Li₄Be¹⁵⁺ as a trigonal bipyramid: a lower bound from the local energy of a combination of Slater functions

An electron moves around these fixed nuclei, with positions (x, y, z) in bohr:
  1: charge 4 at (0.127, 0, 0)
  2: charge 3 at (−0.116, 0.14, 0)
  3: charge 3 at (−0.116, −0.14, 0)
  4: charge 3 at (−0.035, 0, 0.23)
  5: charge 3 at (−0.035, 0, −0.23)
E is the ground-state energy. In atomic units, without the constant repulsion between the nuclei, H = −∇²/2 + V, where V is the sum over the nuclei of −(charge)/(distance from the nucleus). Write Δ for ∇².
A variational calculation with many Gaussians gives E ≈ −51.85 (computed). The task is to prove a lower bound without a basis set.

Terms that are alike share a coefficient, and are written as sums:
  Σ is over all the nuclei
  Σ_A is over nucleus 1
  Σ_B is over nuclei 2 and 3
  Σ_C is over nuclei 4 and 5
  Σ_K is over the pairs (1, 2) and (1, 3), 0.28 apart
  Σ_L is over the pairs (1, 4) and (1, 5), 0.28 apart
  Σ_M is over the pair (2, 3), 0.28 apart
  Σ_N is over the pairs (2, 4), (2, 5), (3, 4) and (3, 5), 0.28 apart
  Σ_U is over the triples (1, 2, 4), (1, 2, 5), (1, 3, 4) and (1, 3, 5)
Inside a sum, a, b and d are the electron's distances from the first, second and third nucleus. So |∇a| = 1 and Δa = 2/a, and c = ∇a·∇b is the cosine of the angle between the directions to the two nuclei. Also r² = x² + y² + z².

For a positive function P, which may have cusps but no kink across a surface, the local energy of φ = P is
  W = Hφ/φ = V − ΔP/(2P).
For any state ψ, integration by parts gives ⟨ψ|H − W|ψ⟩ = ∫|∇ψ − ψ∇φ/φ|²/2 ≥ 0, so E ≥ inf W (Barta's inequality). If P is a linear combination of fixed functions, W ≥ a given bound is one linear constraint on the coefficients for each point, so the best bound comes from linear programs, and needs no integrals. Only a few constraints are active. Adding a multiple of f to P changes W at the rate ((V − W)f − Δf/2)/P. The sum of these rates, weighted by the active constraints' Lagrange multipliers, is the rate at which the best bound starts to change, so it gives the coefficient's sign. The exception is an f that outgrows P far away, as a negative coefficient would then make P negative. Limits are for ε → 0⁺. Where W diverges, the constraint is that its leading coefficient is not negative, and the rates are those of that coefficient. The rates use the printed coefficients. Multipliers and optimized values are only computed. The multipliers add up to 1, apart from those where W diverges, and negligible ones are left out. “Proved” means that P > 0 and W ≥ the bound were verified for all configurations by interval arithmetic on boxes, with 1/r as a coordinate far away, and with each pole bounded through its coefficient. Proved bounds are rounded down, and the gaps and their percentages come from the bounds and E as printed.

Far away, W tends to −k²/2 if P falls off as exp(−kr), so the bound can only approach E if k ≤ √(−2E) ≈ 10.2. Start with equal orbitals on all the nuclei, P = Σ(exp(−9.6a)). At a nucleus, W has a pole with coefficient 9.6/P minus the charge. For one nucleus of each kind:
  nucleus 1: P ≈ 1.270, coefficient 3.559
  nucleus 2: P ≈ 1.270, coefficient 4.559
  nucleus 4: P ≈ 1.214, coefficient 4.908
No pole is negative, and E ≥ −80 is proved, which leaves a gap of 28 to the computed E. W is lowest at (−0.02, 0, 0), 0.15 from nucleus 1, which is constraint (1).

Each new term comes from a scan of simple ones, with exponents and constants sized from the variational calculation. Every candidate in turn is added, with all the coefficients roughly optimized, and is set aside if that fails or makes them very large. One of the rest is picked by how close its bound comes to the computed E, with a penalty for a long formula. The other candidates shown are sampled afterwards, favouring those that gain, but leaving out any that beat it or nearly tie. Pairs of the candidates shown are tried too, though some may be skipped. A pair is kept only if it looks clearly better than those tried that include the term picked and have no tiny coefficient. The search also tries dropping a term that it added earlier. These tries are reported only when they are adopted.

Round 1. About 140 candidates are tried for a term βf, including these:
  f = Σ_B(exp(−9.6a)/(0.2 + a)), Δf = Σ_B((−19.2/(a(0.2 + a)) + 92.16/(0.2 + a) − 2/(a(0.2 + a)²) + 19.2/(0.2 + a)² + 2/(0.2 + a)³) exp(−9.6a)).
  f = exp(−9.6√(0.05 + r²)), Δf = (92.16r²/(0.05 + r²) + 9.6r²/((0.05 + r²)√(0.05 + r²)) − 28.8/√(0.05 + r²)) exp(−9.6√(0.05 + r²)).
  f = Σ_N(a exp(−9.6b)), Δf = Σ_N((2/a − 19.2a/b + 92.16a − 19.2c) exp(−9.6b)). It outgrows P far away, so β ≥ 0.
  f = Σ_C(a² exp(−15a)), Δf = Σ_C((6 − 90a + 225a²) exp(−15a)).
With all the coefficients optimized again:
  f | rate at (1) | best β | bound
  Σ_B(exp(−9.6a)/(0.2 + a)) | −20 | −0.10 | −77.2
  exp(−9.6√(0.05 + r²)) | 7.4 | 10 | −58.6
  Σ_N(a exp(−9.6b)) | −4.0 | no gain (meaning under about 1% of what is left to gain)
  Σ_C(a² exp(−15a)) | 0.067 | 100 | −74.8
Keep exp(−9.6√(0.05 + r²)), so that P = Σ(exp(−9.6a)) + β exp(−9.6√(0.05 + r²)).
With β = 10, E ≥ −58.7 is proved, which leaves a gap of 6.9.
At the optimum, the active constraints are:
  (1) (−0.15, 0, 0.12), 0.16 from nucleus 4: multiplier 0.83
  (2) (0.088, 0, 0), 0.039 from nucleus 1: multiplier 0.17

Round 2. About 140 candidates are tried for a term γf, including these:
  f = Σ_K(exp(−7.68a − 1.92b)), Δf = Σ_K((−15.36/a − 3.84/b + 3.6864(17 + 8c)) exp(−7.68a − 1.92b)).
  f = Σ_K(a² exp(−9.6b)), Δf = Σ_K((6 − 19.2a²/b + 92.16a² − 38.4ac) exp(−9.6b)). It outgrows P far away, so γ ≥ 0.
  f = Σ_L((a² − b²) exp(−15a)), Δf = Σ_L((−90a + 30b²/a + 225a² − 225b² + 60bc) exp(−15a)).
  f = Σ_N((a − b)² exp(−4.8a − 4.8b)), Δf = Σ_N((4(a − b)/a − 9.6(a − b)²/a − 4(a − b)/b − 9.6(a − b)²/b + 4(1 − c) + 46.08(1 + c)(a − b)²) exp(−4.8a − 4.8b)).
  f = Σ_K(ab exp(−4.8a − 4.8b)), Δf = Σ_K((2a/b + 2b/a − 9.6a(2 + c) − 9.6b(2 + c) + 2c + 46.08ab(1 + c)) exp(−4.8a − 4.8b)). It outgrows P far away, so γ ≥ 0.
  f = Σ_M(ab exp(−7.5a − 7.5b)), Δf = Σ_M((2a/b + 2b/a − 15a(2 + c) − 15b(2 + c) + 2c + 112.5ab(1 + c)) exp(−7.5a − 7.5b)).
  f = Σ_N((b − a) exp(−9.6b)), Δf = Σ_N((−2/a + 2/b − 19.2(b − a)/b + 19.2(c − 1) + 92.16(b − a)) exp(−9.6b)).
With all the coefficients optimized again:
  f | rates at (1), (2) | weighted sum | best γ | bound
  Σ_K(exp(−7.68a − 1.92b)) | −1.7, 43 | 5.9 | 0.38 | −57.7
  Σ_K(a² exp(−9.6b)) | −0.36, −0.34 | −0.36 | no gain
  Σ_L((a² − b²) exp(−15a)) | 0.065, −3.9 | −0.61 | −4.9 | −57.6
  Σ_N((a − b)² exp(−4.8a − 4.8b)) | −0.81, −0.21 | −0.71 | −6.6 | −56.0
  Σ_K(ab exp(−4.8a − 4.8b)) | 0.064, −1.2 | −0.15 | no gain
  Σ_M(ab exp(−7.5a − 7.5b)) | 0.058, −0.047 | 0.040 | 54 | −57.3
  Σ_N((b − a) exp(−9.6b)) | 4.1, 0.76 | 3.5 | 0.80 | −56.8
Keep Σ_N((a − b)² exp(−4.8a − 4.8b)), so that P = Σ(exp(−9.6a)) + β exp(−9.6√(0.05 + r²)) + γ Σ_N((a − b)² exp(−4.8a − 4.8b)).
With γ = −6.6 and β = 9.4, E ≥ −56.1 is proved, which leaves a gap of 4.3.
At the optimum, the active constraints are:
  (1) (0.06, 0, 0.18), 0.11 from nucleus 4: multiplier 0.54
  (2) (−0.23, 0, 0), 0.18 from nuclei 2 and 3: multiplier 0.37
  (3) (0.084, 0, 0), 0.043 from nucleus 1: multiplier 0.09

Round 3. About 140 candidates are tried for a term δf, including these:
  f = Σ_C(exp(−30a)), Δf = Σ_C((900 − 60/a) exp(−30a)).
  f = y² exp(−9.6√(0.05 + r²))/(0.05 + r²), Δf = (2/(0.05 + r²) − 67.2y²/((0.05 + r²)√(0.05 + r²)) − 14y²/(0.05 + r²)² + 92.16r²y²/(0.05 + r²)² + 48r²y²/((0.05 + r²)²√(0.05 + r²)) + 8r²y²/(0.05 + r²)³) exp(−9.6√(0.05 + r²)).
  f = Σ_M(exp(−7.5a − 7.5b)), Δf = Σ_M((−15/a − 15/b + 112.5(1 + c)) exp(−7.5a − 7.5b)).
  f = Σ_N(exp(−15a − 15b)), Δf = Σ_N((−30/a − 30/b + 450 + 450c) exp(−15a − 15b)).
With all the coefficients optimized again:
  f | rates at (1), (2), (3) | weighted sum | best δ | bound
  Σ_C(exp(−30a)) | −6.6, −0.095, −0.18 | −3.6 | −0.079 | −55.9
  y² exp(−9.6√(0.05 + r²))/(0.05 + r²) | −0.61, −0.50, −0.90 | −0.60 | −1.2 | −55.4
  Σ_M(exp(−7.5a − 7.5b)) | −0.63, 2.2, −1.3 | 0.36 | no gain
  Σ_N(exp(−15a − 15b)) | −0.52, −0.63, −0.30 | −0.54 | −0.88 | −55.7
Keep y² exp(−9.6√(0.05 + r²))/(0.05 + r²), so that P = Σ(exp(−9.6a)) + β exp(−9.6√(0.05 + r²)) + γ Σ_N((a − b)² exp(−4.8a − 4.8b)) + δy² exp(−9.6√(0.05 + r²))/(0.05 + r²).
With δ = −1.2, γ = −6.4 and β = 9.6, E ≥ −55.5 is proved, which leaves a gap of 3.7.
At the optimum, the active constraints are:
  (1) (−0.22, 0.05, 0), 0.14 from nucleus 2: multiplier 0.7
  (2) (−0.02, 0.18, 0), 0.10 from nucleus 2: multiplier 0.18
  (3) (0.086, 0, 0), 0.041 from nucleus 1: multiplier 0.07
  (4) (−0.06, 0.12, 0), 0.059 from nucleus 2: multiplier 0.05

Round 4. So far k = 9.6. Try other values in P = Σ(exp(−ka)) + β exp(−k√(0.05 + r²)) + γ Σ_N((a − b)² exp(−0.5ka − 0.5kb)) + δy² exp(−k√(0.05 + r²))/(0.05 + r²), optimizing the coefficients for each:
  k = 7.3: −63.631
  k = 8.1: −60.248
  k = 8.8: −57.297
  k = 9.5: −55.417
  k = 9.6: −55.421
  k = 10: −56.358
Keep k = 9.5, so that P = Σ(exp(−9.5a)) + β exp(−9.5√(0.05 + r²)) + γ Σ_N((a − b)² exp(−4.75a − 4.75b)) + δy² exp(−9.5√(0.05 + r²))/(0.05 + r²).
With δ = −1, γ = −6 and β = 8.8, E ≥ −55.6 is proved, which leaves a gap of 3.8.
At the optimum, the active constraints are:
  (1) (−0.202, 0.046, 0), 0.13 from nucleus 2: multiplier 0.67
  (2) (−0.03, 0.15, 0), 0.087 from nucleus 2: multiplier 0.25
  (3) (0.084, 0, 0), 0.043 from nucleus 1: multiplier 0.08

Round 5. About 140 candidates are tried for a term ηf, including these:
  f = Σ_B(exp(−9.5a)/(0.2 + a)), Δf = Σ_B((−19/(a(0.2 + a)) + 90.25/(0.2 + a) − 2/(a(0.2 + a)²) + 19/(0.2 + a)² + 2/(0.2 + a)³) exp(−9.5a)).
  f = Σ_B(exp(−9.5a)/(0.5 + a)), Δf = Σ_B((−19/(a(0.5 + a)) + 90.25/(0.5 + a) − 2/(a(0.5 + a)²) + 19/(0.5 + a)² + 2/(0.5 + a)³) exp(−9.5a)).
  f = Σ_N(b exp(−9.5a)), Δf = Σ_N((2/b − 19b/a + 90.25b − 19c) exp(−9.5a)). It outgrows P far away, so η ≥ 0.
  f = Σ_A(a² exp(−15a)), Δf = Σ_A((6 − 90a + 225a²) exp(−15a)).
  f = Σ_M(exp(−1.9a − 7.6b) + exp(−7.6a − 1.9b)), Δf = Σ_M((−3.8/a − 15.2/b + 3.61(17 + 8c)) exp(−1.9a − 7.6b) + (−15.2/a − 3.8/b + 3.61(17 + 8c)) exp(−7.6a − 1.9b)).
  f = Σ_N(exp(−4.75a − 9.5b)), Δf = Σ_N((−9.5/a − 19/b + 22.5625(5 + 4c)) exp(−4.75a − 9.5b)).
  f = Σ_A(a² exp(−30a)), Δf = Σ_A((6 − 180a + 900a²) exp(−30a)).
With all the coefficients optimized again:
  f | rates at (1), (2), (3) | weighted sum | best η | bound
  Σ_B(exp(−9.5a)/(0.2 + a)) | −11, 29, −25 | −2.1 | no gain
  Σ_B(exp(−9.5a)/(0.5 + a)) | −0.48, 17, −14 | 2.8 | no gain
  Σ_N(b exp(−9.5a)) | 0.71, 3.5, −4.9 | 0.96 | 0.054 | −55.4
  Σ_A(a² exp(−15a)) | −0.014, 0.0020, −0.39 | −0.040 | −22 | −54.9
  Σ_M(exp(−1.9a − 7.6b) + exp(−7.6a − 1.9b)) | 8.7, 4.9, −8.3 | 6.4 | 0.022 | −55.3
  Σ_N(exp(−4.75a − 9.5b)) | −2.5, −1.6, −5.7 | −2.5 | −0.083 | −55.3
  Σ_A(a² exp(−30a)) | −0.0011, −0.0067, −0.017 | −0.0038 | no gain
Keep Σ_A(a² exp(−15a)), so that P = Σ(exp(−9.5a)) + β exp(−9.5√(0.05 + r²)) + γ Σ_N((a − b)² exp(−4.75a − 4.75b)) + δy² exp(−9.5√(0.05 + r²))/(0.05 + r²) + η Σ_A(a² exp(−15a)).
With η = −20, δ = −1.6, γ = −3.4 and β = 12.3, E ≥ −55 is proved, which leaves a gap of 3.2.
At the optimum, the active constraints are:
  (1) (0.085, 0, 0.18), 0.13 from nucleus 4: multiplier 0.58
  (2) (0.01, 0.22, 0), 0.15 from nucleus 2: multiplier 0.23
  (3) (−0.23, 0, 0), 0.18 from nuclei 2 and 3: multiplier 0.13
  (4) (0.1, 0, 0), 0.027 from nucleus 1: multiplier 0.06
  (5) (0.127 + ε, 0, 0), on nucleus 1: the coefficient of 1/ε in W, multiplier 0.26

Round 6. About 140 candidates are tried for a term ζf, including these:
  f = Σ_U(exp(−3.2a − 3.2b − 3.2d)).
  f = x exp(−9.5√(0.1 + r²))/(0.1 + r²), Δf = (−47.5x/((0.1 + r²)√(0.1 + r²)) − 10x/(0.1 + r²)² + 90.25r²x/(0.1 + r²)² + 47.5r²x/((0.1 + r²)²√(0.1 + r²)) + 8r²x/(0.1 + r²)³) exp(−9.5√(0.1 + r²)).
  f = Σ_A(a exp(−15a)), Δf = Σ_A((2/a − 60 + 225a) exp(−15a)).
  f = x exp(−9.5√(0.05 + r²))/(0.05 + r²), Δf = (−47.5x/((0.05 + r²)√(0.05 + r²)) − 10x/(0.05 + r²)² + 90.25r²x/(0.05 + r²)² + 47.5r²x/((0.05 + r²)²√(0.05 + r²)) + 8r²x/(0.05 + r²)³) exp(−9.5√(0.05 + r²)).
  f = Σ_L((b − a) exp(−9.5b)), Δf = Σ_L((−2/a + 2/b − 38 + 19a/b − 90.25a + 90.25b + 19c) exp(−9.5b)).
With all the coefficients optimized again:
  f | rates at (1), (2), (3), (4), (5) | weighted sum | best ζ | bound
  Σ_U(exp(−3.2a − 3.2b − 3.2d)) | 2.5, 0.88, −1.2, −0.71, −0.24 | 1.4 | 0.040 | −54.8
  x exp(−9.5√(0.1 + r²))/(0.1 + r²) | 0.62, 0.077, −1.3, −0.61, −0.074 | 0.15 | no gain
  Σ_A(a exp(−15a)) | 0.037, −0.096, −0.073, −4.0, −0.43 | −0.36 | −1.2 | −54.7
  x exp(−9.5√(0.05 + r²))/(0.05 + r²) | 2.0, 0.20, −3.2, 0.43, −0.29 | 0.74 | no gain
  Σ_L((b − a) exp(−9.5b)) | 2.8, 0.34, 0.44, 0.82, −0.0082 | 1.8 | 0.49 | −54.5
Keep Σ_L((b − a) exp(−9.5b)), so that P = Σ(exp(−9.5a)) + β exp(−9.5√(0.05 + r²)) + γ Σ_N((a − b)² exp(−4.75a − 4.75b)) + δy² exp(−9.5√(0.05 + r²))/(0.05 + r²) + η Σ_A(a² exp(−15a)) + ζ Σ_L((b − a) exp(−9.5b)).
With ζ = 0.5, η = −25, δ = −1.5, γ = −3.8 and β = 12.6, E ≥ −54.6 is proved, which leaves a gap of 2.8.
At the optimum, the active constraints are:
  (1) (−0.23, 0.03, 0), 0.16 from nucleus 2: multiplier 0.52
  (2) (0, 0.21, 0), 0.14 from nucleus 2: multiplier 0.15
  (3) (−0.12, 0, 0.18), 0.099 from nucleus 4: multiplier 0.14
  (4) (−0.08, 0.1, 0), 0.054 from nucleus 2: multiplier 0.14
  (5) (0.32, 0, 0), 0.19 from nucleus 1: multiplier 0.05
  (6) (0.127 + ε, 0, 0), on nucleus 1: the coefficient of 1/ε in W, multiplier 0.092

Round 7. About 140 candidates are tried for a term κf, including these:
  f = z² exp(−15√(0.05 + r²)), Δf = (2 + 225r²z²/(0.05 + r²) + 15r²z²/((0.05 + r²)√(0.05 + r²)) − 105z²/√(0.05 + r²)) exp(−15√(0.05 + r²)).
  f = Σ_N((a² − b²) exp(−15a)), Δf = Σ_N((−90a + 30b²/a + 225a² − 225b² + 60bc) exp(−15a)).
  f = Σ_M(exp(−1.9a − 7.6b) + exp(−7.6a − 1.9b)).
  f = x² exp(−15√(0.05 + r²)), Δf = (2 + 225r²x²/(0.05 + r²) + 15r²x²/((0.05 + r²)√(0.05 + r²)) − 105x²/√(0.05 + r²)) exp(−15√(0.05 + r²)).
  f = Σ_K((a − b)² exp(−4.75a − 4.75b)), Δf = Σ_K((4(a − b)/a − 9.5(a − b)²/a − 4(a − b)/b − 9.5(a − b)²/b + 4(1 − c) + 45.125(1 + c)(a − b)²) exp(−4.75a − 4.75b)).
  f = Σ_M(ab exp(−4.75a − 4.75b)), Δf = Σ_M((2a/b + 2b/a − 9.5a(2 + c) − 9.5b(2 + c) + 2c + 45.125ab(1 + c)) exp(−4.75a − 4.75b)). It outgrows P far away, so κ ≥ 0.
With all the coefficients optimized again:
  f | rates at (1), (2), (3), (4), (5), (6) | weighted sum | best κ | bound
  z² exp(−15√(0.05 + r²)) | −0.0075, −0.0092, 0.012, −0.011, −0.0059, 0 | −0.0054 | −23 | −54.45
  Σ_N((a² − b²) exp(−15a)) | 0.93, 0.24, 0.56, −0.86, 0.012, 0.000049 | 0.48 | 1.3 | −54.10
  Σ_M(exp(−1.9a − 7.6b) + exp(−7.6a − 1.9b)) | 5.3, 0.59, −2.8, 15, −0.81, −0.23 | 4.5 | 0.10 | −54.33
  x² exp(−15√(0.05 + r²)) | 0.025, −0.0092, 0.0012, −0.0029, 0.026, −0.00057 | 0.013 | 49 | −54.19
  Σ_K((a − b)² exp(−4.75a − 4.75b)) | 0.022, −0.18, −0.13, 0.30, 0.25, 0.14 | 0.034 | no gain
  Σ_M(ab exp(−4.75a − 4.75b)) | 0.055, 0.018, −0.00083, −0.38, 0.059, −0.0092 | −0.020 | no gain
Keep Σ_N((a² − b²) exp(−15a)), so that P = Σ(exp(−9.5a)) + β exp(−9.5√(0.05 + r²)) + γ Σ_N((a − b)² exp(−4.75a − 4.75b)) + δy² exp(−9.5√(0.05 + r²))/(0.05 + r²) + η Σ_A(a² exp(−15a)) + ζ Σ_L((b − a) exp(−9.5b)) + κ Σ_N((a² − b²) exp(−15a)).
With κ = 1.3, ζ = 0.7, η = −15, δ = −0.8, γ = −3.8 and β = 8.9, E ≥ −54.2 is proved, which leaves a gap of 2.4.

In all, P = Σ(exp(−9.5a)) + 8.9 exp(−9.5√(0.05 + r²)) − 3.8 Σ_N((a − b)² exp(−4.75a − 4.75b)) − 0.8y² exp(−9.5√(0.05 + r²))/(0.05 + r²) − 15 Σ_A(a² exp(−15a)) + 0.7 Σ_L((b − a) exp(−9.5b)) + 1.3 Σ_N((a² − b²) exp(−15a))
gives E ≥ −54.2. The gap is 4.5% of the binding energy, −E.